Onsager's bound for 63 line charges in an anisotropic harmonic trap

63 classical line charges (or point vortices) move in a plane: 40 of kind A (charge q = 1), 20 of kind B (charge q = 2) and 3 of kind C (charge q = 4). A pair at distance r has the energy −qq′ ln r, and the trap gives each particle q(x² + 4y²)/2. Enclose the lowest energy E₀.

Bounds are rounded outwards (lower ones down, upper ones up). Gaps come from the printed bounds.

Onsager's idea is to smear each charge over a disc of radius a. By Newton's theorem that can only lower the repulsions, and it adds the self-energy q²(1/8 − ½ ln a). The result is a charged fluid, whose energy is convex in its density, so it can't lie below the fluid's equilibrium.

The fluid. A uniform ellipse with charge Q = 92 and semi-axes X, Y has the inner field 2Q(x/X, y/Y)/(X + Y). To cancel the trap it needs X(X + Y) = 184 and Y(X + Y) = 46. So (X + Y)² = 230, X = 12.1326 and Y = 3.0332. Its energy is Q²[3/8 − ½ ln((X + Y)/2)] = 8464[3/8 − ¼ ln(115/2)] = −5399.577.

Smearing also raises a particle's trap energy by (5/8)qa². The two costs are least at a² = (2/5)q, when the disc has the fluid's density, and then total q²(3/8 − ½ ln a). The table uses the unrounded a.
kind | a | cost each | cost in all
A | 0.6325 | 0.60407 | 24.163
B | 0.8944 | 1.72314 | 34.463
C | 1.2649 | 4.11999 | 12.360
Subtracting 70.986 gives E₀ ≥ −5470.563.

The best of 300 numerical descents gives −5470.563 ≤ E₀ ≤ −5470.018. Smearing adds 16.80 to each of its second moments Σqx², which the table compares with the fluid's.
axis | fluid's edge | farthest particle | fluid's moment | crystal's | smeared crystal's
x | 12.13 | 11.28 | 3386 | 3369 | 3386
y | 3.03 | 2.51 | 211.6 | 194.8 | 211.6

Overlapping discs account for 13.2% of the gap (uncertified, from unrounded values): 46 AA pairs within 1.26, the closest at 1.03 (4.0%); 46 AB pairs within 1.53, the closest at 1.30 (4.6%); 5 AC pairs within 1.90, the closest at 1.70 (0.9%); 19 BB pairs within 1.79, the closest at 1.57 (2.3%); 4 BC pairs within 2.16, the closest at 1.95 (1.2%) and 1 CC pair within 2.53, the closest at 2.37 (0.2%). The rest is the smeared crystal's energy above the fluid's. Relative to Σq² = 168, the gap is 0.32%. Other shapes, each at its best size, do no better:
smearing | lower bound | gap
hollow rings | −5478.68 | 5.2%
Gaussian clouds | −5473.81 | 2.3%
discs of one radius, 0.855 | −5475.77 | 3.4%